From DQ towards DQG, one inequality at a time: difluorodiazirine (CF₂N₂) with C–F at 2.3 Å, (6e, 6o)

The model geometry is C2v, with these bond lengths in Å: each C–F 1.33; each C–N 1.41; N1–N2 1.24. Angle: F1–C–N1 121°. Dihedral: F1–C–N1–N2 about 107°. From there C–F1 and C–F2 are set to 2.3 Å, the pieces moving rigidly. H is the Coulomb Hamiltonian of 6 electrons in the 6 natural orbitals of a ¹A₁ CASSCF/def2-SVP solution, with 16 inner orbitals (8 a₁, 1 a₂, 4 b₁, 3 b₂) kept full. This finite model is defined by its integrals in double precision, and its lower bounds say nothing about the continuum.

Orbitals (C2v labels; main atomic weights):
1 (b₂): mixed; N 2p 85%, C 2p 14%
2 (a₁): on C; C 2s 48%, C 2p 33%
3 (b₂): σ(C–F); F 2p 95%
4 (a₁): σ*(C–F); F 2p 83%, C 2s 9%
5 (b₂): σ*(C–F); C 2p 79%, N 2p 12%
6 (a₂): mixed; N 2p 100%

The determinant Φ with occupations |222000⟩ lies at −344.7620 hartree. E is H's lowest singlet eigenvalue, in millihartree (mEh) from there, and −E will be called the correlation energy. Starting from the DQ lower bound, how much does each short violated inequality of type G buy?

Energy bounds are rounded outwards (lower ones down, upper ones up). The gaps and percentages that follow come from the printed numbers.

⟨H⟩ is linear in the one- and two-electron density matrices (the moments), so its minimum under conditions that every state obeys is a lower bound, here certified in interval arithmetic. The minimizing moments are called the optimum. With annihilators a, occupations n = a†a and their total N, ⟨B†B⟩ ≥ 0 for any linear combination B of monomials aa (D), a†a† (Q) or a†a (G). The moments are spin-invariant, and obey the sum rules ⟨X(N − 6)⟩ = ⟨XS_z⟩ = 0 for X = 1 or a†a.

Full CI (56 ¹A₁ functions) gives a state Ψ with the leading weights |222000⟩ 0.550, |220200⟩ 0.334, |211110⟩ 0.060, |022002⟩ 0.019, |020202⟩ 0.011, |202020⟩ 0.011 and occupations 1.929, 1.897, 1.228, 0.773, 0.103, 0.070. With such a weight, Φ may lie well above the Hartree–Fock determinant, which would make relative gaps look smaller. Ψ proves E ≤ −328.73 and is numerically exact, so a lower bound's gap to that is its own slack. DQ gives E ≥ −506.0, a gap of 54% of the correlation energy, and DQG gives E ≥ −338.04 (2.8%, in 0.03 s). Each step below finds a few monomials that expose a violation in the last optimum, imposes the condition on all their combinations (a small block of its matrix), and minimizes again. Progress is given as a share of the way from DQ to DQG. Moments are uncertified, and those of the DQ optimum include the occupations 1.875, 1.051, 1.003, 1.006, 0.934, 0.131.

Step 1. The optimum violates G on orbitals 2 [on C], 3 [σ(C–F)] and 4 [σ*(C–F)]. Take B₁ = a†₄↑a₃↓ and B₂ = a†₂↑a₃↓.
rounded mean of | Ψ | DQ
B₁†B₁ = n₃↓(1−n₄↑) = n₃↓ − n₃↓n₄↑ | 0.602 | 0.252
B₂†B₂ = (1−n₂↑)n₃↓ = n₃↓ − n₂↑n₃↓ | 0.017 | −0.035
B₁†B₂ = −n₃↓a†₂↑a₄↑ | −0.001 | −0.347
The last column's −0.035 for B₂ is already impossible, and the cross term makes it worse. For B = B₁ + B₂, ⟨B†B⟩ = 0.252 − 0.035 − 2×0.347 = −0.477, against 0.617 in Ψ. Then E ≥ −506.0, with no visible gain.

Step 2. The optimum violates G on orbitals 2 [on C], 3 [σ(C–F)] and 4, 5 [σ*(C–F)]. Take B₁ = a†₄↑a₂↓ and B₂ = a†₃↑a₅↓.
rounded mean of | Ψ | after step 1
B₁†B₁ = n₂↓(1−n₄↑) = n₂↓ − n₂↓n₄↑ | 0.575 | 0.200
B₂†B₂ = (1−n₃↑)n₅↓ = n₅↓ − n₃↑n₅↓ | 0.013 | 0.045
B₁†B₂ = a†₂↓a₄↑a†₃↑a₅↓ = a†₂↓a†₃↑a₅↓a₄↑ | 0.060 | −0.336
In the last column the cross term's size exceeds the Cauchy–Schwarz limit √(0.200×0.045) = 0.095. For B = B₁ + B₂, ⟨B†B⟩ = 0.200 + 0.045 − 2×0.336 = −0.427, against 0.708 in Ψ. Then E ≥ −486.2, up by 19.8, and 12% of the way.

Step 3. The optimum violates G on orbitals 2 [on C], 3 [σ(C–F)] and 4, 5 [σ*(C–F)]. Take B₁ = a†₂↑a₃↓ and B₂ = a†₅↑a₄↓.
rounded mean of | Ψ | after step 2
B₁†B₁ = (1−n₂↑)n₃↓ = n₃↓ − n₂↑n₃↓ | 0.017 | 0.047
B₂†B₂ = n₄↓(1−n₅↑) = n₄↓ − n₄↓n₅↑ | 0.352 | 0.022
B₁†B₂ = a†₃↓a₂↑a†₅↑a₄↓ = a†₃↓a†₅↑a₄↓a₂↑ | 0.051 | −0.148
In the last column the cross term's size exceeds the Cauchy–Schwarz limit √(0.047×0.022) = 0.032. For B = B₁ + B₂, ⟨B†B⟩ = 0.047 + 0.022 − 2×0.148 = −0.227, against 0.471 in Ψ. Then E ≥ −479.0, up by 7.2, and 16% of the way.

Step 4. The optimum violates G on orbitals 3 [σ(C–F)] and 6 [mixed]. For B = a†₃↑a₆↓, B†B = (1−n₃↑)n₆↓ = n₆↓ − n₃↑n₆↓ has the mean 0.014 in Ψ, but −0.102 in that optimum. Then E ≥ −478.2, up by 0.8, and 17% of the way.

Step 5. The optimum violates G on orbitals 1 [mixed], 2 [on C] and 3 [σ(C–F)]. Take B₁ = a†₂↓a₃↓ and B₂ = a†₁↑a₂↑.
rounded mean of | Ψ | after step 4
B₁†B₁ = (1−n₂↓)n₃↓ = n₃↓ − n₂↓n₃↓ | 0.038 | 0.156
B₂†B₂ = (1−n₁↑)n₂↑ = n₂↑ − n₁↑n₂↑ | 0.033 | −0.023
B₁†B₂ = a†₃↓a₂↓a†₁↑a₂↑ = a†₁↑a†₃↓a₂↓a₂↑ | −0.001 | 0.132
The last column's −0.023 for B₂ is already impossible, and the cross term makes it worse. For B = B₁ − B₂, ⟨B†B⟩ = 0.156 − 0.023 − 2×0.132 = −0.131, against 0.073 in Ψ. Then E ≥ −476.3, up by 1.9, and 18% of the way.

Step 6. The optimum violates G on orbitals 2 [on C] and 4, 5 [σ*(C–F)]. Take B₁ = a†₂↑a₅↓ and B₂ = a†₄↑a₅↓.
rounded mean of | Ψ | after step 5
B₁†B₁ = (1−n₂↑)n₅↓ = n₅↓ − n₂↑n₅↓ | 0.040 | 0.154
B₂†B₂ = (1−n₄↑)n₅↓ = n₅↓ − n₄↑n₅↓ | 0.017 | −0.001
B₁†B₂ = −n₅↓a†₄↑a₂↑ | 0.000 | 0.177
The last column's −0.001 for B₂ is already impossible, and the cross term makes it worse. For B = B₁ − B₂, ⟨B†B⟩ = 0.154 − 0.001 − 2×0.177 = −0.201, against 0.057 in Ψ. Then E ≥ −475.5, up by 0.8, and 18% of the way.

Step 7. The optimum violates G on orbitals 2 [on C], 3 [σ(C–F)] and 4, 5 [σ*(C–F)]. Take B₁ = a†₄↑a₂↓, B₂ = a†₂↑a₄↓ and B₃ = a†₃↑a₅↓.
rounded mean of | Ψ | after step 6
B₁†B₁ = n₂↓(1−n₄↑) = n₂↓ − n₂↓n₄↑ | 0.575 | 0.332
B₂†B₂ = (1−n₂↑)n₄↓ = n₄↓ − n₂↑n₄↓ | 0.013 | 0.150
B₃†B₃ = (1−n₃↑)n₅↓ = n₅↓ − n₃↑n₅↓ | 0.013 | 0.110
B₁†B₂ = a†₂↓a₄↑a†₂↑a₄↓ = −a†₂↑a†₂↓a₄↓a₄↑ | 0.017 | 0.215
B₁†B₃ = a†₂↓a₄↑a†₃↑a₅↓ = a†₂↓a†₃↑a₅↓a₄↑ | 0.060 | −0.191
B₂†B₃ = a†₄↓a₂↑a†₃↑a₅↓ = −a†₃↑a†₄↓a₅↓a₂↑ | 0.002 | 0.085
For B = B₁ − B₂ + B₃, the last column gives ⟨B†B⟩ = 0.332 + 0.150 + 0.110 − 2×0.215 − 2×0.191 − 2×0.085 = −0.390, against 0.683 in Ψ. Then E ≥ −462.3, up by 13.2, and 26% of the way.

Step 8. The optimum violates G on orbitals 2 [on C], 3 [σ(C–F)] and 4, 5 [σ*(C–F)]. Take B₁ = a†₃↑a₂↓ and B₂ = a†₄↑a₅↓.
rounded mean of | Ψ | after step 7
B₁†B₁ = n₂↓(1−n₃↑) = n₂↓ − n₂↓n₃↑ | 0.352 | 0.164
B₂†B₂ = (1−n₄↑)n₅↓ = n₅↓ − n₄↑n₅↓ | 0.017 | 0.037
B₁†B₂ = a†₂↓a₃↑a†₄↑a₅↓ = a†₂↓a†₄↑a₅↓a₃↑ | 0.051 | −0.132
In the last column the cross term's size exceeds the Cauchy–Schwarz limit √(0.164×0.037) = 0.078. For B = B₁ + B₂, ⟨B†B⟩ = 0.164 + 0.037 − 2×0.132 = −0.063, against 0.471 in Ψ. Then E ≥ −458.7, up by 3.6, and 28% of the way.

Step 9. The optimum violates G on orbitals 1 [mixed], 2 [on C] and 4 [σ*(C–F)]. Take B₁ = a†₁↑a₄↓ and B₂ = a†₁↑a₂↓.
rounded mean of | Ψ | after step 8
B₁†B₁ = (1−n₁↑)n₄↓ = n₄↓ − n₁↑n₄↓ | 0.014 | 0.004
B₂†B₂ = (1−n₁↑)n₂↓ = n₂↓ − n₁↑n₂↓ | 0.033 | −0.009
B₁†B₂ = (1 − n₁↑)a†₄↓a₂↓ | 0.000 | −0.057
The last column's −0.009 for B₂ is already impossible, and the cross term makes it worse. For B = B₁ + B₂, ⟨B†B⟩ = 0.004 − 0.009 − 2×0.057 = −0.119, against 0.047 in Ψ. Then E ≥ −457.9, up by 0.8, and 29% of the way.

Step 10. The optimum violates G on orbitals 2 [on C], 3 [σ(C–F)] and 4, 5 [σ*(C–F)]. Take B₁ = a†₄↓a₃↓, B₂ = a†₂↓a₅↓ and B₃ = a†₂↑a₃↑.
rounded mean of | Ψ | after step 9
B₁†B₁ = n₃↓(1−n₄↓) = n₃↓ − n₃↓n₄↓ | 0.592 | 0.565
B₂†B₂ = (1−n₂↓)n₅↓ = n₅↓ − n₂↓n₅↓ | 0.029 | 0.256
B₃†B₃ = (1−n₂↑)n₃↑ = n₃↑ − n₂↑n₃↑ | 0.038 | 0.102
B₁†B₂ = a†₃↓a₄↓a†₂↓a₅↓ = −a†₂↓a†₃↓a₅↓a₄↓ | 0.061 | 0.318
B₁†B₃ = a†₃↓a₄↓a†₂↑a₃↑ = a†₂↑a†₃↓a₄↓a₃↑ | 0.000 | 0.088
B₂†B₃ = a†₅↓a₂↓a†₂↑a₃↑ = −a†₂↑a†₅↓a₃↑a₂↓ | 0.001 | −0.137
For B = B₁ − B₂ − B₃, the last column gives ⟨B†B⟩ = 0.565 + 0.256 + 0.102 − 2×0.318 − 2×0.088 − 2×0.137 = −0.163, against 0.539 in Ψ. Then E ≥ −456.3, up by 1.6, and 30% of the way.

Some later steps, taken in the same way:
step | type | the block's lowest eigenvalue | E ≥ | of the way | gap over −E
15 | G | −0.049 | −451.4 | 33% | 37%
20 | G | −0.050 | −447.6 | 35% | 36%
30 | G | −0.014 | −443.6 | 37% | 35%
40 | G | −0.0036 | −442.4 | 38% | 35%

At step 10, withdrawing the block of step 1, 2, 3, 4, 5, 6, 7, 8, 9 or 10 would cost under 0.1, under 0.1, 0.3, under 0.1, 0.2, under 0.1, 12.3, 4.4, 0.5 or 1.6 mEh. After step 40, the whole matrix still has an eigenvalue of −0.53 in G.